The size of the ground state of the attractive Hellmann potential, from energies alone

In the continuum in three dimensions, H = −½∇² + V(r) in atomic units, with V(r) = −(1 + 4e^(−0.2r))/r. Without its wavefunction, bound the ground state's kinetic energy ⟨T⟩, ⟨r²⟩, ⟨1/r⟩, the probability P of r < 0.5, and the polarizability α, defined by the second-order shift −½αF² under a potential Fz. Each gap is relative to the middle of its interval.

Bounds are rounded outwards (lower ones down, upper ones up), and the least transition energy Δ is rounded down. Gaps and other percentages come from the printed numbers.

Validated node counts give −11.72339 < E < −11.72338 for the ground state, and put the lowest p level above −2.39948. So every dipole transition costs at least Δ = 9.3239. The Thomas–Reiche–Kuhn sum Σ(Eₙ − E)|⟨n|z|0⟩|² = 0.5 then gives ⟨r²⟩ ≤ 1.5/Δ ≤ 0.16088 and ⟨T⟩ ≥ 3Δ/4 ≥ 6.9929 (Bertlmann–Martin).

For any f, the ground-state energy E(δ) of H + δf is concave in δ, with slope ⟨f⟩ at 0. So ⟨f⟩ lies between (E(δ) − E)/δ and (E − E(−δ))/δ, which need only lower bounds on E(±δ) and the upper bound on E. A numerical wavefunction was used to choose the size of δ, but any δ gives valid bounds.

For f = T, which changes the mass:
δ | E(δ) above | lower | E(−δ) above | upper | gap
0.1 | −10.590 | 11.3 | −13.110 | 13.9 | 21%
0.02 | −11.47875 | 12.23 | −11.97804 | 12.74 | 4.1%
0.004 | −11.67368 | 12.42 | −11.77350 | 12.53 | 0.88%

For f = r², H − δf is unbounded below, which gives no upper bound:
δ | E(δ) above | lower
10 | −10.6570 | 0.106
2 | −11.49017 | 0.1166
0.4 | −11.67559 | 0.11947

For f = 1/r:
δ | E(δ) above | lower | E(−δ) above | upper | gap
0.2 | −10.7444 | 4.89 | −12.7426 | 5.10 | 4.2%
0.04 | −11.52438 | 4.975 | −11.92401 | 5.016 | 0.82%
0.008 | −11.68346 | 4.990 | −11.76339 | 5.002 | 0.24%

For P, f is 1 inside r = 0.5 and 0 outside:
δ | E(δ) above | lower | E(−δ) above | upper | gap
2 | −10.0046 | 0.859 | −13.4971 | 0.887 | 3.2%
0.4 | −11.37459 | 0.8719 | −12.07436 | 0.8775 | 0.64%
0.08 | −11.65346 | 0.8740 | −11.79342 | 0.8755 | 0.17%

From ⟨T⟩ ≤ 12.53, Heisenberg's inequality gives ⟨r²⟩ ≥ 1.125/⟨T⟩ ≥ 0.089784, and its Coulomb version gives ⟨1/r⟩ ≤ √(⟨T⟩/0.5) ≤ 5.0060. The first is exact for a Gaussian and the second for an exponential. At the uncertified true values, ⟨T⟩ ≈ 12.477, ⟨r²⟩ ≈ 0.12033 and ⟨1/r⟩ ≈ 4.9954, these two inequalities miss by 25% and at most 0.02%, while the sum rule misses ⟨r²⟩ by 34% and ⟨T⟩ by 44%.

Altogether 0.11947 ≤ ⟨r²⟩ ≤ 0.16088. Since α = 2Σ|⟨n|z|0⟩|²/(Eₙ − E), Cauchy–Schwarz with the sum rule gives α ≥ ⟨r²⟩²/2.25 ≥ 0.0063 (Kirkwood), and replacing each denominator by Δ gives α ≤ 2⟨r²⟩/(3Δ) ≤ 0.0116.

The same steps for other parameters, each with its own small δ:
- V = −(1 + e^(−r))/r has Δ = 1.1387 and 0.8540 ≤ ⟨T⟩ ≤ 1.786, so 0.6298 ≤ ⟨r²⟩ ≤ 1.318, which miss the uncertified 0.88402 by 29% and 49%. Concavity gives ⟨r²⟩ ≥ 0.8762, so 0.341 ≤ α ≤ 0.772.
- V = −(1 + e^(−2r))/r has Δ = 0.80591 and 0.6044 ≤ ⟨T⟩ ≤ 1.429, so 0.7872 ≤ ⟨r²⟩ ≤ 1.862, which miss the uncertified 1.1772 by 33% and 58%. Concavity gives ⟨r²⟩ ≥ 1.166, so 0.604 ≤ α ≤ 1.55.
- V = −(1 + e^(−5r))/r has Δ = 0.48921 and 0.3669 ≤ ⟨T⟩ ≤ 0.815, so 1.380 ≤ ⟨r²⟩ ≤ 3.067, which miss the uncertified 2.0959 by 34% and 46%. Concavity gives ⟨r²⟩ ≥ 2.069, so 1.90 ≤ α ≤ 4.18.
- V = −(1 + 4e^(−r))/r has Δ = 8.3816 and 6.286 ≤ ⟨T⟩ ≤ 12.07, so 0.09320 ≤ ⟨r²⟩ ≤ 0.179, which miss the uncertified 0.12704 by 27% and 41%. Concavity gives ⟨r²⟩ ≥ 0.1260, so 0.00705 ≤ α ≤ 0.0143.